Local energies for two electrons on a graph of seven sites and nine bonds

The bonds ⟨ij⟩ are 1–2, 1–3, 1–4, 1–5, 2–6, 3–6, 4–6, 5–6, 6–7. An up and a down electron hop with amplitude −t, and have energy U on the same site and V on bonded sites. Enclose the lowest eigenvalue E₀ for
  (a) t = 1; U = 4; V = 3
  (b) t = 1; U = 3; V = 1

Bounds are rounded outwards (lower ones down, upper ones up). Percentages come from the rounded numbers as printed.

(a) Let ψ depend on the particles' sites, in the order named. No off-diagonal element is positive, so by Perron–Frobenius some ground state is nonnegative and has every symmetry. Up to the site permutations (2 3 4 5) and (2 3), and exchanging the electrons, the amplitudes (with their weights) are ψ₁ on [1,1] (1), ψ₂ on [1,2] (8), ψ₃ on [1,6] (2), ψ₄ on [1,7] (2), ψ₅ on [2,2] (4), ψ₆ on [2,3] (12), ψ₇ on [2,6] (8), ψ₈ on [2,7] (8), ψ₉ on [6,6] (1), ψ₁₀ on [6,7] (2), ψ₁₁ on [7,7] (1). The weight w counts the configurations that share an amplitude. H is symmetric for the squared norm Σ wψ², and ⟨H⟩ = Σ wψ(Hψ)/Σ wψ². On the amplitudes, H acts as
  (Hψ)₁ = 4ψ₁ − 8ψ₂
  (Hψ)₂ = −ψ₁ + 3ψ₂ − ψ₃ − ψ₅ − 3ψ₆
  (Hψ)₃ = −4ψ₂ − ψ₄ − 4ψ₇
  (Hψ)₄ = −ψ₃ − 4ψ₈
  (Hψ)₅ = −2ψ₂ + 4ψ₅ − 2ψ₇
  (Hψ)₆ = −2ψ₂ − 2ψ₇
  (Hψ)₇ = −ψ₃ − ψ₅ − 3ψ₆ + 3ψ₇ − ψ₈ − ψ₉
  (Hψ)₈ = −ψ₄ − ψ₇ − ψ₁₀
  (Hψ)₉ = −8ψ₇ + 4ψ₉ − 2ψ₁₀
  (Hψ)₁₀ = −4ψ₈ − ψ₉ + 3ψ₁₀ − ψ₁₁
  (Hψ)₁₁ = −2ψ₁₀ + 4ψ₁₁
The row sums are −4, −3, −9, −5, 0, −4, −4, −3, −6, −3, 2, so E₀ ≥ −9 (Gershgorin).

For any positive ψ, the lowest level is a weighted average of the entry-by-entry ratios Hψ/ψ, as the overlap of ψ with that nonnegative ground state shows. So the least ratio is a lower bound (Barta), while ⟨H⟩ is an upper bound. ψ = (3, 3, 6, 3, 2, 3, 3, 2, 4, 2, 1) gives Hψ = (−12, −11, −27, −14, −4, −12, −14, −8, −12, −7, 0), with ratios of about −4, −3.67, −4.5, −4.67, −2, −4, −4.67, −4, −3, −3.5, 0. The least gives E₀ ≥ −14/3 ≥ −4.6667, and ⟨H⟩ = (−36 − 264 − 324 − 84 − 32 − 432 − 336 − 128 − 48 − 28)/(9 + 72 + 72 + 18 + 16 + 108 + 72 + 32 + 16 + 8 + 1) = −214/53 ≤ −4.0377.

ψ = (8, 8, 19, 11, 5, 8, 9, 6, 10, 5, 2) gives Hψ = (−32, −32, −79, −43, −14, −34, −37, −25, −42, −21, −2), with ratios of about −4, −4, −4.16, −3.91, −2.8, −4.25, −4.11, −4.17, −4.2, −4.2, −1. The least gives E₀ ≥ −17/4 = −4.25, and ⟨H⟩ = (−256 − 2048 − 3002 − 946 − 280 − 3264 − 2664 − 1200 − 420 − 210 − 4)/(64 + 512 + 722 + 242 + 100 + 768 + 648 + 288 + 100 + 50 + 4) = −7147/1749 ≤ −4.0863.

Hence −4.25 ≤ E₀ ≤ −4.0863, a gap of 4.0% of the trial energy's depth below the best unsymmetrized configuration (at 0). Numerically (uncertified) E₀ ≈ −4.0958, so the lower bound has 94% of the slack.

(b) Now
  (Hψ)₁ = 3ψ₁ − 8ψ₂
  (Hψ)₂ = −ψ₁ + ψ₂ − ψ₃ − ψ₅ − 3ψ₆
  (Hψ)₃ = −4ψ₂ − ψ₄ − 4ψ₇
  (Hψ)₄ = −ψ₃ − 4ψ₈
  (Hψ)₅ = −2ψ₂ + 3ψ₅ − 2ψ₇
  (Hψ)₆ = −2ψ₂ − 2ψ₇
  (Hψ)₇ = −ψ₃ − ψ₅ − 3ψ₆ + ψ₇ − ψ₈ − ψ₉
  (Hψ)₈ = −ψ₄ − ψ₇ − ψ₁₀
  (Hψ)₉ = −8ψ₇ + 3ψ₉ − 2ψ₁₀
  (Hψ)₁₀ = −4ψ₈ − ψ₉ + ψ₁₀ − ψ₁₁
  (Hψ)₁₁ = −2ψ₁₀ + 3ψ₁₁
The row sums are −5, −5, −9, −5, −1, −4, −6, −3, −7, −5, 1, so E₀ ≥ −9.

ψ = (3, 3, 6, 3, 2, 3, 4, 2, 5, 3, 1) gives Hψ = (−15, −17, −31, −14, −8, −14, −20, −10, −23, −11, −3), with ratios of about −5, −5.67, −5.17, −4.67, −4, −4.67, −5, −5, −4.6, −3.67, −3. The least gives E₀ ≥ −17/3 ≥ −5.6667, and ⟨H⟩ = (−45 − 408 − 372 − 84 − 64 − 504 − 640 − 160 − 115 − 66 − 3)/(9 + 72 + 72 + 18 + 16 + 108 + 128 + 32 + 25 + 18 + 1) = −2461/499 ≤ −4.9318.

ψ = (11, 11, 20, 9, 6, 9, 12, 6, 14, 7, 2) gives Hψ = (−55, −53, −101, −44, −28, −46, −61, −28, −68, −33, −8), with ratios of about −5, −4.82, −5.05, −4.89, −4.67, −5.11, −5.08, −4.67, −4.86, −4.71, −4. The least gives E₀ ≥ −46/9 ≥ −5.1112, and ⟨H⟩ = (−605 − 4664 − 4040 − 792 − 672 − 4968 − 5856 − 1344 − 952 − 462 − 16)/(121 + 968 + 800 + 162 + 144 + 972 + 1152 + 288 + 196 + 98 + 4) ≤ −4.9686.

Hence −5.1112 ≤ E₀ ≤ −4.9686, a gap of 2.9% of the trial energy's depth below the best unsymmetrized configuration (at 0). Numerically E₀ ≈ −4.9737, so the lower bound has 96% of the slack.